An SU(N) antiferromagnet on a graph of six sites and eight bonds

Each site has one of N colours A, B, …, and Pᵢⱼ swaps two sites. Enclose the lowest eigenvalue E₀ of
  (a) H = 3P₁₂ + P₁₃ + 2P₂₃ + 3P₂₄ + P₃₄ + P₃₅ + P₄₆ + 2P₅₆, with N = 3
  (b) H = P₁₂ + 4P₁₃ + 4P₂₃ + 2P₂₄ + 4P₃₄ + 2P₃₅ + 2P₄₆ + P₅₆, with N = 4
  (c) H = P₁₂ + P₁₃ + P₂₃ + P₂₄ + P₃₄ + P₃₅ + P₄₆ + P₅₆, with N = 3
  (d) H = 2P₁₂ + 2P₁₃ + 2P₂₃ + 3P₂₄ + 3P₃₄ + P₃₅ + 3P₄₆ + P₅₆, with N = 4

Bounds are rounded outwards (lower ones down, upper ones up). Percentages come from the rounded numbers as printed.

(a) Each swap is ±1, so E₀ ≥ −14. A group of sites is classified by Young diagrams of at most N rows, written by their row lengths. The sum of the swaps of a new site with the group equals the content of the new box, its column minus its row (Jucys and Murphy). Too few colours forbid the lowest contents. The swaps of two new sites with a group add up to their two contents minus their own swap, which must be 1 if their boxes share a row and −1 if they share a column. Split H into the left sides of
  P₁₂ + P₁₃ + P₂₄ + P₃₄ ≥ −2: adding 1 and 4 to {2, 3} gives at least 1 − 2 − 1 from (1, 1), −1 + 0 − 1 from (2)
  2(P₁₂ + P₂₃ + P₂₄) ≥ −4: site 2's box has content at least 1 − N = −2
  P₃₄ + P₃₅ + P₄₆ + P₅₆ ≥ −2: adding 3 and 6 to {4, 5} gives at least 1 − 2 − 1 from (1, 1), −1 + 0 − 1 from (2)
  −P₃₄ + P₅₆ ≥ −2
The shared terms add up: −1 + 1 + 1 = 1 for P₃₄; 1 + 1 = 2 for P₅₆; 1 + 2 = 3 for P₁₂, P₂₄. So E₀ ≥ −10.

For an upper bound, take the antisymmetric states of colours ABC on sites 1, 2 and 3; ABC on sites 4, 5 and 6. A swap is −1 within a group, and between groups its mean is the chance that the two colours agree. So ⟨H⟩ = 3·(−1) − 1 + 2·(−1) + 3·(1/3) + 1/3 + 1/3 − 1 + 2·(−1) = −22/3 ≤ −7.3333.

Hence −10 ≤ E₀ ≤ −7.3333, a gap of 22% of the trial energy's depth below the spectrum's mean (at 14/3). Numerically (uncertified) E₀ ≈ −8.4832, so the lower bound has 57% of the slack.

(b) Each swap is ±1, so E₀ ≥ −20. Split H into the left sides of
  P₁₂ + P₁₃ + P₂₄ + P₃₄ ≥ −4: adding 1 and 4 to {2, 3} gives at least −2 − 3 + 1 from (1, 1), −1 + 0 − 1 from (2)
  2(P₁₃ + P₂₃ + P₃₄ + P₃₅) ≥ −6: site 3's box has content at least −3
  P₁₃ + 2P₂₃ + P₂₄ + P₃₄ + 2P₄₆ + P₅₆ ≥ −8
Here 1 + 1 + 2 = 4 for P₁₃, P₃₄; 2 + 2 = 4 for P₂₃; 1 + 1 = 2 for P₂₄. So E₀ ≥ −18.

For an upper bound, take the antisymmetric states of colours ABCD on sites 1, 2, 3 and 4; BC on sites 5 and 6. So ⟨H⟩ = −1 + 4·(−1) + 4·(−1) + 2·(−1) + 4·(−1) + 2·(1/4) + 2·(1/4) − 1 = −15.

Hence −18 ≤ E₀ ≤ −15, a gap of 15% of the trial energy's depth below the spectrum's mean (at 5). Numerically E₀ ≈ −15.7468, so the lower bound has 75% of the slack.

(c) Each swap is ±1, so E₀ ≥ −8. Split H into the left sides of
  P₁₂ + P₂₃ + P₂₄ ≥ −2: site 2's box has content at least −2
  P₃₄ + P₃₅ + P₄₆ + P₅₆ ≥ −2: adding 3 and 6 to {4, 5} gives at least 1 − 2 − 1 from (1, 1), −1 + 0 − 1 from (2)
  P₁₃ ≥ −1
So E₀ ≥ −5.

For an upper bound, take the antisymmetric states of colours ABC on sites 1, 2 and 3; ABC on sites 4, 5 and 6. So ⟨H⟩ = −1 − 1 − 1 + 1/3 + 1/3 + 1/3 − 1 − 1 = −4.

Hence −5 ≤ E₀ ≤ −4, a gap of 15% of the trial energy's depth below the spectrum's mean (at 8/3). Numerically E₀ ≈ −4.4997, so the lower bound has 50% of the slack.

(d) Each swap is ±1, so E₀ ≥ −17. Split H into the left sides of
  P₁₂ + P₁₃ + P₂₄ + P₃₄ ≥ −4: adding 1 and 4 to {2, 3} gives at least −2 − 3 + 1 from (1, 1), −1 + 0 − 1 from (2)
  P₁₃ + P₂₃ + P₃₄ + P₃₅ ≥ −3: site 3's box has content at least −3
  P₁₂ + P₂₃ + 2P₂₄ + P₃₄ + 3P₄₆ + P₅₆ ≥ −9
Here 1 + 1 = 2 for P₁₂, P₂₃, P₁₃; 2 + 1 = 3 for P₂₄; 1 + 1 + 1 = 3 for P₃₄. So E₀ ≥ −16.

For an upper bound, take the antisymmetric states of colours ABCD on sites 1, 2, 3 and 4; AB on sites 5 and 6. So ⟨H⟩ = 2·(−1) + 2·(−1) + 2·(−1) + 3·(−1) + 3·(−1) + 1/4 + 3·(1/4) − 1 = −12.

Hence −16 ≤ E₀ ≤ −12, a gap of 25% of the trial energy's depth below the spectrum's mean (at 17/4). Numerically E₀ ≈ −13.2394, so the lower bound has 69% of the slack.